Casimir inequalities for a spin-½ Heisenberg strip with five sites, one pentagon and one pendant spin per cell

Each cell n ∈ ℤ has spins aₙ, bₙ, cₙ, dₙ and fₙ of length ½ (ħ = 1), and

H = Σₙ [−2 aₙ·bₙ + aₙ·cₙ + cₙ·aₙ₊₁ + bₙ·dₙ + dₙ·fₙ + dₙ·aₙ₊₁].

Bound the ground-state energy per cell, e, in exact rationals by adding angular momenta.

Bounds and percentage ranges are rounded outwards (lower ends down, upper ends up), but a fraction's decimal after ≈ is rounded to the nearest. The gap and percentages come from the printed bounds.

Averaged over n, let x = ⟨aₙ·bₙ⟩, y = ⟨aₙ·cₙ⟩, z = ⟨cₙ·aₙ₊₁⟩, u = ⟨bₙ·dₙ⟩, v = ⟨dₙ·fₙ⟩ and w = ⟨dₙ·aₙ₊₁⟩, so that e = −2x + y + z + u + v + w. A block here is two groups of spins, with one coupling inside each and one between them. The pairs in a group of total length A add up to [A(A + 1) − Σs(s + 1)]/2, and groups of lengths A ≥ B have a scalar product in [−B(A + 1), AB]. A block's lowest level is a linear inequality on the means, and a linear program combines these.

Single bonds give x ≤ 1/4, y ≥ −3/4, z ≥ −3/4, u ≥ −3/4, v ≥ −3/4 and w ≥ −3/4, so e ≥ −1/2 − 3/4 − 3/4 − 3/4 − 3/4 − 3/4 = −17/4 = −4.25.

Blocks of three spins:
- c₁·(a₁ + a₂) ≥ −½×(1 + 1), so y + z ≥ −1 (the last optimum had −3/2).
- a₂·(d₁ + c₂) ≥ −½×(1 + 1), so y + w ≥ −1 (was −3/2).
- a₂·(c₁ + d₁) ≥ −½×(1 + 1), so z + w ≥ −1 (was −3/2).
- d₁·(b₁ + f₁) ≥ −½×(1 + 1), so u + v ≥ −1 (was −3/2).
Then e = −2x + (1/2)(y + z) + (1/2)(y + w) + (1/2)(z + w) + (u + v) ≥ −1/2 − 1/2 − 1/2 − 1/2 − 1 = −3. An optimal point is x = 1/4, y = −1/2, z = −1/2, u = −1/2, v = −1/2, w = −1/2.

Blocks of four spins:
- d₁·(b₁ + f₁ + a₂) ≥ −½×(3/2 + 1), so u + v + w ≥ −5/4 (was −3/2).
Then e = −2x + (y + z) + (u + v + w) ≥ −1/2 − 1 − 5/4 = −11/4 = −2.75. An optimal point is x = 1/4, y = −3/4, z = −1/4, u = −3/4, v = −1/4, w = −1/4. Such blocks of five or six gain nothing in x, y, z, u, v and w alone.

All two-group blocks of up to six among seven consecutive spins (ordered a₁, b₁, c₁, d₁, f₁, a₂, …), with 30 unknowns, stay at −11/4.

From above, take products of blocks in which two groups at full length are coupled to their least total spin. The projection theorem gives the moments, and a bond between blocks has their product. Periods of 1 and 2 cells were searched.
- Single spins, repeated every cell: point a₁, b₁, f₁ up and c₁, d₁ down. Then x = 1/4, y = −1/4, z = −1/4, u = −1/4, v = −1/4 and w = −1/4, so e ≤ −7/4 = −1.75.
- Pairs: nothing lower was found.
- Up to five spins, repeated every cell: couple b₁ + f₁ + a₂ (spin 3/2) with d₁ to total spin 1, pointing up, so that, for example, ⟨b₁·d₁⟩ = −5/12, ⟨bᶻ₁⟩ = 5/12 and ⟨dᶻ₁⟩ = −1/4; point c₁ down. Then x = 25/144, y = −5/24, z = −5/24, u = −5/12, v = −5/12 and w = −5/12, so e ≤ −145/72 ≈ −2.0139.

Numerically, locally translation-invariant density matrices on 11 spins certify e ≥ −2.426 (1 s for the best cluster tried), and a matrix-product state of bond dimension 32 certifies e ≤ −2.393 (0.6 s). The gap between the rational bounds −11/4 and −145/72 is 0.736, about 31% of |e| ≈ 2.393. By the numerical bounds, the rational lower bound's own error is 44 to 49% of that gap.

The matrix-product state has x = 0.218, y = −0.391, z = −0.397, u = −0.391, v = −0.512 and w = −0.267 (uncertified). Its excess over −11/4 is the sum of each inequality's slack times its multiplier:

inequality | slack | multiplier | product
x ≤ 1/4 | 0.032 | 2 | 0.064
y + z ≥ −1 | 0.212 | 1 | 0.212
u + v + w ≥ −5/4 | 0.080 | 1 | 0.080

These products, from the rounded means, add up to 0.356.